Uncertainty principles compared for a quartic-plus-sextic potential in three dimensions

(a) A particle in three dimensions has H = −∇² + V with V = r⁶/4 + 2r⁴ (ħ²/2m = 1). E₀ is its lowest energy with angular momentum ℓ = 3. Find which inequalities for the kinetic energy T bound E₀, and how well.
(b) As in (a), with V = 4r⁶ + 2r⁴.
(c) As in (a), with V = 9r⁶ + 2r⁴.

Bounds are rounded outwards (lower ones down, upper ones up). Gaps and percentages come from the rounded numbers as printed.

(a) Writing ψ = r³Yf(r), with Y a spherical harmonic, makes f a radial function in 9 dimensions, with ∇²f = f″ + 8f′/r and weight r⁸.

The radial field r^q has divergence (q + 8)r^(q − 1), so Cauchy–Schwarz gives 4T⟨r^(2q)⟩ ≥ (q + 8)²⟨r^(q − 1)⟩². The power means ⟨r^k⟩^(1/k) grow with k.

Hardy, q = −1. T ≥ (49/4)⟨1/r²⟩, so H ≥ U = r⁶/4 + 2r⁴ + 49/(4r²), and
  r²(U − 53/4) = r⁸/4 + 2r⁶ − 53r²/4 + 49/4 = r²(r² − 4/3)²(r²/4 + 8/3) + (20/3)(r² − 27/20)² + r²/108 + 1/10 ≥ 0
gives E₀ ≥ 53/4 = 13.25.

Coulomb, q = 0. With s = 1/⟨1/r⟩, T ≥ 16/s², while ⟨r⁶⟩ ≥ s⁶ and ⟨r⁴⟩ ≥ s⁴. So ⟨H⟩ ≥ F = s⁶/4 + 2s⁴ + 16/s², and
  s²(F − 16) = s⁸/4 + 2s⁶ − 16s² + 16 = (1/4)(s⁴ + 4s² − 8)² ≥ 0
gives E₀ ≥ 16.

Heisenberg, q = 1. With s = √⟨r²⟩, T ≥ 81/(4s²), while ⟨r⁶⟩ ≥ s⁶ and ⟨r⁴⟩ ≥ s⁴. So ⟨H⟩ ≥ F = s⁶/4 + 2s⁴ + 81/(4s²), and
  s²(F − 75/4) = s⁸/4 + 2s⁶ − 75s²/4 + 81/4 = (s² − 3/2)²(s⁴/4 + 11s²/4 + 23/16) + (25/4)(s² − 33/20)² ≥ 0
gives E₀ ≥ 75/4 = 18.75.

Upper bound. The mean energy of any trial state is at least E₀. The state f = e^(−ar²/2) has ⟨rⁿ⁺²⟩/⟨rⁿ⟩ = (n + 9)/(2a), and kinetic energy 9a/2. So ⟨H⟩ = 9a/2 + 1287/(32a³) + 99/(2a²), which has a minimum near a = 3.13, and a = 3 gives E₀ ≤ 27/2 + 143/96 + 11/2 = 1967/96 < 20.490.

A more flexible state does better. Take f = (1 + 4r²/3)φ with φ = e^(−2r²), so that f′/φ = −16r³/3 − 4r/3. Averaging over the normalized φ², ⟨rⁿ⁺²⟩/⟨rⁿ⟩ = (n + 9)/8, so ⟨r²⟩ = 9/8, ⟨r⁴⟩ = 99/64, ⟨r⁶⟩ = 1287/512, ⟨r⁸⟩ = 19305/4096 and ⟨r¹⁰⟩ = 328185/32768. Then
  norm = ⟨16r⁴/9 + 8r²/3 + 1⟩ = 11/4 + 3 + 1 = 27/4
  kinetic = ⟨256r⁶/9 + 128r⁴/9 + 16r²/9⟩ = 143/2 + 22 + 2 = 191/2
  potential = ⟨4r¹⁰/9 + 38r⁸/9 + 67r⁶/12 + 2r⁴⟩ = 36465/8192 + 40755/2048 + 28743/2048 + 99/32 = 339801/8192
and E₀ ≤ (191/2 + 339801/8192)/(27/4) < 20.294.

So 18.750 ≤ E₀ ≤ 20.294, a gap of 7.6% of the height above the bottom of the well. Numerically (uncertified) E₀ ≈ 20.2618. On the same scale the lower bounds 13.250, 16.000 and 18.750 miss it by 35%, 21% and 7.5%, and the upper bounds 20.490 and 20.294 by 1.1% and 0.16%.

(b) Hardy, q = −1. T ≥ (49/4)⟨1/r²⟩, so H ≥ U = 4r⁶ + 2r⁴ + 49/(4r²), and
  r²(U − 18) = 4r⁸ + 2r⁶ − 18r² + 49/4 = r²(r² − 1)²(4r² + 10) + 16(r² − 7/8)² ≥ 0
gives E₀ ≥ 18.

Coulomb, q = 0. With s = 1/⟨1/r⟩, T ≥ 16/s², while ⟨r⁶⟩ ≥ s⁶ and ⟨r⁴⟩ ≥ s⁴. So ⟨H⟩ ≥ F = 4s⁶ + 2s⁴ + 16/s², and
  s²(F − 22) = 4s⁸ + 2s⁶ − 22s² + 16 = (s² − 1)²(4s⁴ + 10s² + 16) ≥ 0
gives E₀ ≥ 22.

Heisenberg, q = 1. With s = √⟨r²⟩, T ≥ 81/(4s²), while ⟨r⁶⟩ ≥ s⁶ and ⟨r⁴⟩ ≥ s⁴. So ⟨H⟩ ≥ F = 4s⁶ + 2s⁴ + 81/(4s²), and
  s²(F − 26) = 4s⁸ + 2s⁶ − 26s² + 81/4 = s²(s² − 1)²(4s² + 10) + 16(s² − 9/8)² ≥ 0
gives E₀ ≥ 26.

Upper bound. The state f = e^(−ar²/2) has ⟨rⁿ⁺²⟩/⟨rⁿ⟩ = (n + 9)/(2a), and kinetic energy 9a/2. So ⟨H⟩ = 9a/2 + 1287/(2a³) + 99/(2a²), which has a minimum near a = 4.81, and a = 5 gives E₀ ≤ 45/2 + 1287/250 + 99/50 = 7407/250 < 29.63.

So 26.00 ≤ E₀ ≤ 29.63, a gap of 12% of the height above the bottom of the well. Numerically (uncertified) E₀ ≈ 29.057. On the same scale the lower bounds 18.00, 22.00 and 26.00 miss it by 38%, 24% and 11%, and the upper by 2.0%.

(c) Hardy, q = −1. T ≥ (49/4)⟨1/r²⟩, so H ≥ U = 9r⁶ + 2r⁴ + 49/(4r²), and
  r²(U − 21) = 9r⁸ + 2r⁶ − 21r² + 49/4 = (r² − 3/4)²(9r⁴ + 31r²/2 + 163/16) + 8(r² − 231/256)² + 47/8192 ≥ 0
gives E₀ ≥ 21.

Coulomb, q = 0. With s = 1/⟨1/r⟩, T ≥ 16/s², while ⟨r⁶⟩ ≥ s⁶ and ⟨r⁴⟩ ≥ s⁴. So ⟨H⟩ ≥ F = 9s⁶ + 2s⁴ + 16/s², and
  s²(F − 103/4) = 9s⁸ + 2s⁶ − 103s²/4 + 16 = (s² − 5/6)²(9s⁴ + 17s² + 944/51) + (243/68)(s² − 76/81)² ≥ 0
gives E₀ ≥ 103/4 = 25.75.

Heisenberg, q = 1. With s = √⟨r²⟩, T ≥ 81/(4s²), while ⟨r⁶⟩ ≥ s⁶ and ⟨r⁴⟩ ≥ s⁴. So ⟨H⟩ ≥ F = 9s⁶ + 2s⁴ + 81/(4s²), and
  s²(F − 92/3) = 9s⁸ + 2s⁶ − 92s²/3 + 81/4 = 9(s⁴ + s²/9 − 9/10)² + (724/45)(s² − 1299/1448)² + 859/72400 ≥ 0
gives E₀ ≥ 92/3 > 30.66.

Upper bound. The state f = e^(−ar²/2) has ⟨rⁿ⁺²⟩/⟨rⁿ⟩ = (n + 9)/(2a), and kinetic energy 9a/2. So ⟨H⟩ = 9a/2 + 11583/(8a³) + 99/(2a²), which has a minimum near a = 5.75, and a = 6 gives E₀ ≤ 27 + 429/64 + 11/8 = 2245/64 < 35.08.

A more flexible state does better. Take f = (1 + 5r²)φ with φ = e^(−15r²/4), so that f′/φ = 5r/2 − 75r³/2. Averaging over the normalized φ², ⟨rⁿ⁺²⟩/⟨rⁿ⟩ = (n + 9)/15, so ⟨r²⟩ = 3/5, ⟨r⁴⟩ = 11/25, ⟨r⁶⟩ = 143/375, ⟨r⁸⟩ = 143/375 and ⟨r¹⁰⟩ = 2431/5625. Then
  norm = ⟨25r⁴ + 10r² + 1⟩ = 11 + 6 + 1 = 18
  kinetic = ⟨5625r⁶/4 − 375r⁴/2 + 25r²/4⟩ = 2145/4 − 165/2 + 15/4 = 915/2
  potential = ⟨225r¹⁰ + 140r⁸ + 29r⁶ + 2r⁴⟩ = 2431/25 + 4004/75 + 4147/375 + 22/25 = 60962/375
and E₀ ≤ (915/2 + 60962/375)/18 < 34.45.

So 30.66 ≤ E₀ ≤ 34.45, a gap of 11% of the height above the bottom of the well. Numerically (uncertified) E₀ ≈ 34.332. On the same scale the lower bounds 21.00, 25.75 and 30.66 miss it by 39%, 25% and 11%, and the upper bounds 35.08 and 34.45 by 2.2% and 0.34%.